Free energy of the face-cubic ferromagnet on the honeycomb lattice

The infinite honeycomb lattice has sites A and B in each cell (x,y). The bonds are A–B, A–B(−1,0), A–B(0,−1) and their translates, where a bare letter means cell 0. Each site has a unit vector along one of the axes X, Y, Z or their opposites x, y, z, and cᵢⱼ is the scalar product of two of them. The Boltzmann weight has a factor 3^cᵢⱼ for each bond. Z sums these weights on a box of N sites with free boundaries. Bound p = lim (ln Z)/N, which is −βf per site.

Bounds are rounded outwards (lower ones down, upper ones up). Gaps and percentages come from the printed numbers.

Give the states X, Y, Z, x, y, z independent probabilities (9/130, 9/130, 1/130, 9/130, 9/130, 93/130) on every site. By Gibbs–Bogoliubov, p is at least any state's entropy plus its mean log weight, here 1.01652 + 0.75124 ln 3, so p ≥ 1.8418.

Order the sites by y, then x, then letter, and write the weight as a product of one factor W per site, which depends on that site and on a few earlier ones, its shield. Summing over the last site turns its W into a number R(shield), and so on backwards, so each site multiplies Z by between min R and max R. Moving a positive factor from some sites in one W to their translates in another leaves p unchanged, and can make R more even. Each site is numbered 0, and its shield 1, 2, … is the first k of its list, but always includes those before the semicolon, with which it interacts.
A: B(−1,0), B(0,−1); B(1,−1), B(2,−1), B(3,−1), B(−2,0)
B: A; B(1,−1), B(−1,0), B(2,−1), B(3,−1), B(−2,0)
Shield states are listed up to rotations and reflections of all the spins together.

With nothing moved, only the sites that interact with site 0 matter.
A: W = 3^(c₀₁ + c₀₂), so R(XX) = 9 + 4 + 1/9 = 118/9, R(XY) = 2×3 + 2 + 2×1/3 = 26/3, R(Xx) = 6.
B: W = 3^c₀₁, and R = 3 + 4 + 1/3 = 22/3 always.
Hence 6 × 22/3 ≤ e^(2p) ≤ 118/9 × 22/3, and 1.892 ≤ p ≤ 2.283.

At k = 2, move factors from 1,2 of A to 0,2 of B.
A: W = 3^(c₀₁ + c₀₂) · (15/22)^c₁₂, so R(XX) = 135/22 + 4×15/22 + 5/66 = 295/33, R(XY) = 2×3 + 2 + 2×1/3 = 26/3, R(Xx) = 6×22/15 = 44/5.
B: W = 3^c₀₁ · (22/15)^c₀₂, so R(XX) = 22/5 + 4 + 5/22 = 949/110, R(XY) = 3 + 22/15 + 2 + 1/3 + 15/22 = 823/110, R(Xx) = 45/22 + 4 + 22/45 = 6469/990.
Hence 26/3 × 6469/990 ≤ e^(2p) ≤ 295/33 × 949/110, and 2.018 ≤ p ≤ 2.173.

At k = 3, move factors from 1,2 of A to 0,2 of B; 2,3 of A to 3,0 of B; 1,2 of B to 0,3 of A and 1,3 of B to 0,1 of A.
A: W = 3^(c₀₁ + c₀₂) · (17/25)^c₁₂ · (17/18)^c₂₃ · (23/20)^c₀₃ · (45/44)^c₀₁, so R(XXX) = 6.7981 + 4×0.6422 + 0.0607 ≈ 9.428, R(XXY) = 9.066, R(XXx) = 8.733, R(XYX) = 9.145, R(XYY) = 8.627, R(XYZ) = 8.747, R(XYx) = 8.376, R(XYy) = 8.879, R(XxX) = 9.384, R(XxY) = 8.853, R(Xxx) = 1.23518 + 4×1.38889 + 1.56173 ≈ 8.352.
B: W = 3^c₀₁ · (25/17)^c₀₂ · (18/17)^c₀₃ · (20/23)^c₁₂ · (44/45)^c₁₃, so R(XXX) = 7.555, R(XXY) = 7.515, R(XXx) = 7.476, R(XYX) = 7.472, R(XYY) = 7.533, R(XYZ) = 7.487, R(XYx) = 7.504, R(XYy) = 3.000 + 1.389 + 2 + 0.333 + 0.720 = 7.442, R(XxX) = 7.447, R(XxY) = 7.513, R(Xxx) = 2.2660 + 4×1.1761 + 0.6105 ≈ 7.581.
Hence, rounding outwards, 8.352 × 7.442 ≤ e^(2p) ≤ 9.428 × 7.582, and 2.064 ≤ p ≤ 2.135.

At k = 4, move factors from 1,2 of A to 0,2 of B; 1,3 of A to 0,4 of B; 2,3 of A to 3,0 of B; 1,2 of B to 0,3 of A; 1,3 of B to 0,1 of A and 1,4 of B to 0,4 of A.
A: W = 3^(c₀₁ + c₀₂) · (2/3)^c₁₂ · (21/22)^(c₁₃ + c₂₃) · (22/19)^c₀₃ · (47/46)^c₀₁ · (79/78)^c₀₄. The 48 sums run from R(XYYy) = 2.926 + 3.274 + 2×0.955 + 0.311 + 0.278 = 8.699 to R(XxXX) = 1.797 + 4×1.500 + 1.252 = 9.049.
B: W = 3^c₀₁ · (3/2)^c₀₂ · (22/21)^(c₀₃ + c₀₄) · (19/22)^c₁₂ · (46/47)^c₁₃ · (78/79)^c₁₄. The 48 sums run from R(XYXy) = 3.076 + 1.401 + 2×0.979 + 0.311 + 0.684 = 7.430 to R(Xxxx) = 2.184 + 4×1.198 + 0.658 = 7.634.
Hence, rounding outwards, 8.698 × 7.429 ≤ e^(2p) ≤ 9.050 × 7.635, and 2.084 ≤ p ≤ 2.118.

Next, arbitrary moved factors are optimized for each side separately, the lower one by a local search. The upper bound is then the Markov entropy decomposition, which replaces the entropy per site by that of a site given its shield. Gaps are relative to Δ = p − 1.7918, the gain over uniformly random states, which is 0.305 at the midpoint of the best bounds.
k | shield states | p ≥ | p ≤ | gap/Δ | time
1 | 4 | 1.965 | 2.283 | 104% | 0.09 s
2 | 6 | 2.034 | 2.166 | 43% | 0.1 s
3 | 22 | 2.071 | 2.124 | 17% | 0.2 s
4 | 96 | 2.0923 | 2.1007 | 2.8% | 0.5 s
5 | 472 | 2.0934 | 2.1003 | 2.3% | 7 s
6 | 2,496 | 2.0957 | 2.0972 | 0.49% | 7 s

Adding B(2,−1) for A and B(2,−1) for B at k = 4 divides the gap by 6.3, while adding B(3,−1) for A and B(3,−1) for B at k = 5 removes 18% of it. The Bethe approximation, 2.0928, lies 0.95% of Δ below the best lower bound. At k = 5, the upper bound is 2.283 with nothing moved, no better with one-site factors, 2.1017 with pairs and 2.1003 with triples, as with all factors.

The local distribution that attains the k = 6 upper bound has, uncertified, ⟨cᵢⱼ⟩ = 0.381, against 0.501 in the product state. With the weight 3^(cᵢⱼ) changed to w^(cᵢⱼ), the bounds on p are these.
w | product state ≥ | k = 5 ≥ | k = 5 ≤
3/2 | 1.791 | 1.832858 | 1.832877
2 | 1.791 | 1.91184 | 1.91229
5/2 | 1.791 | 2.0015 | 2.0039
3 | 1.841 | 2.0934 | 2.1003
4 | 2.150 | 2.273 | 2.302
5 | 2.448 | 2.465 | 2.516
8 | 3.127 | 3.1272 | 3.1335